An exciton in a polarizable monolayer in a magnetic field

The Rytova–Keldysh attraction with screening length r₀ = 25 is v = ∫₀^∞ e^(−t) dt/√(r² + 625t²). In excitonic units the relative motion in the continuum plane has H = −½∇² + V, with V = −v + 0.0000125r² for equal masses and zero pseudomomentum in a field B = 0.01. Enclose E, the lowest level with angular momentum m = 3.

Bounds are rounded outwards (lower ones down, upper ones up), and coefficients so as to lower each tangent and raise the parabola. Gaps and percentages come from the printed numbers.

On radial functions, with measure r dr, H = −½(d²/dr² + (1/r)d/dr) + 4.5/r² + V. Near 0, v ≈ 0.04 ln(28.07/r) + 0.0016r, and far out v ≈ 1/r − 625/r³. Since V ≥ −1/r, the Coulomb level with no nodes, n = 7/2, gives E ≥ −1²/(2·3.5²) = −2/49. V is convex in 1/r, so it lies above its tangent at r = 19, 0.00126 − 0.6311/r. Hence E ≥ 0.00126 − 0.6311²/(2·3.5²) ≥ −0.015. V is concave in r², so it lies below the parabola −0.04571 + 0.00003886r² that touches at r = 21. Its frequency is ω = √0.00007772, so E ≤ −0.04571 + 4ω ≤ −0.01044.

The positive function ψ = r³ (r + 82)^(50.02) exp(−0.674r) has
  Hψ/ψ = V − 0.227138 + 0.224/r + 35.84848/(r + 82) − 1225.9902/(r + 82)².
Interval arithmetic shows that this exceeds −0.0127 everywhere, so by Barta's theorem E does too.
Some values, each from the unrounded v:
r | r·v | V | tangent | parabola | Hψ/ψ
0.6 | 0.0929 | −0.155 | −1.05 | −0.0457 | 0.246
2 | 0.217 | −0.109 | −0.314 | −0.0456 | 0.0293
5 | 0.379 | −0.0756 | −0.125 | −0.0447 | −0.00784
10 | 0.538 | −0.0525 | −0.0619 | −0.0418 | −0.0125
20 | 0.705 | −0.0302 | −0.0303 | −0.0302 | −0.0126
30 | 0.793 | −0.0152 | −0.0198 | −0.0107 | −0.0125
50 | 0.881 | 0.0136 | −0.0114 | 0.0514 | −0.00781
100 | 0.955 | 0.115 | −0.00505 | 0.343 | 0.0505

Temple's E ≥ ⟨H⟩ − variance/(ρ − ⟨H⟩) needs a floor ρ under all but one level of m = 3. The tangent at r = 23, with n = 9/2, gives 0.01019 − 0.8187²/(2·4.5²) ≥ −0.00636. That is used as ρ. The trial φ = r³ (1 + 0.23r)exp(−0.23r) has Hφ = r³ (0.2116 − 0.0060835r)exp(−0.23r) + Vφ, so ⟨H⟩ ≈ 0.017633 − 0.035979 + 0.006065 = −0.012281, the first term being kinetic, with variance 7.66e-6. Subtracting 7.66e-6/0.00592 gives E ≥ −0.0136.

Lehmann's and Ritz's bounds from r³ (1 + αr)exp(−αr), with a geometric sequence of α chosen afresh in each row. The moments (uncertified) are Ritz's, and the variance is that of the mixture with the highest Temple bound. Gaps are relative to the last ⟨v⟩.
functions | first α | ratio | ⟨r⟩ | ⟨v⟩ | variance | lower | upper | gap/⟨v⟩ | seconds, given the α
1 | 0.23 | – | 20.9 | 0.0360 | 7.7e-6 | −0.0136 | −0.0122 | 0.039 | 0.005
2 | 0.24 | 1.3 | 21.2 | 0.0355 | 2.8e-6 | −0.01286 | −0.01240 | 0.013 | 0.005
3 | 0.2 | 1.2 | 20.6 | 0.0360 | 7.1e-7 | −0.01263 | −0.01251 | 0.0033 | 0.006
5 | 0.2 | 1.3 | 20.6 | 0.0359 | 1.6e-7 | −0.012552 | −0.012526 | 7.2e-4 | 0.007
8 | 0.09 | 1.2 | 20.6 | 0.0359 | 1.4e-8 | −0.0125309 | −0.0125287 | 6.1e-5 | 0.01
12 | 0.2 | 1.2 | 20.6 | 0.0359 | 4.6e-10 | −0.012528911 | −0.012528836 | 2.1e-6 | 0.01
17 | 0.09 | 1.2 | 20.6 | 0.0359 | 1.6e-11 | −0.0125288430 | −0.0125288404 | 7.2e-8 | 0.02

So −0.0125288430 ≤ E ≤ −0.0125288404. Half of the variance comes from r < 18 with one function, and from r < 43 with 17. Relative to ⟨v⟩, the earlier lower bounds fall short of the best upper one by 79% (Coulomb), 6.9% (tangent) and 0.48% (Barta).

Some low levels:
m, level | tangent | parabola | lower | upper
0, 1 | −0.0805 | −0.0557 | −0.067683 | −0.067681
1, 1 | −0.04226 | −0.0329 | −0.038132 | −0.038131
0, 2 | −0.04226 | −0.02 | −0.029489 | −0.029486
2, 1 | −0.0259 | −0.02 | −0.023093 | −0.023091
1, 2 | −0.0259 | −0.01044 | −0.017419 | −0.017418
0, 3 | −0.0259 | −0.0024 | −0.011329 | −0.011325
So 2p lies at least 0.00864 below 2s.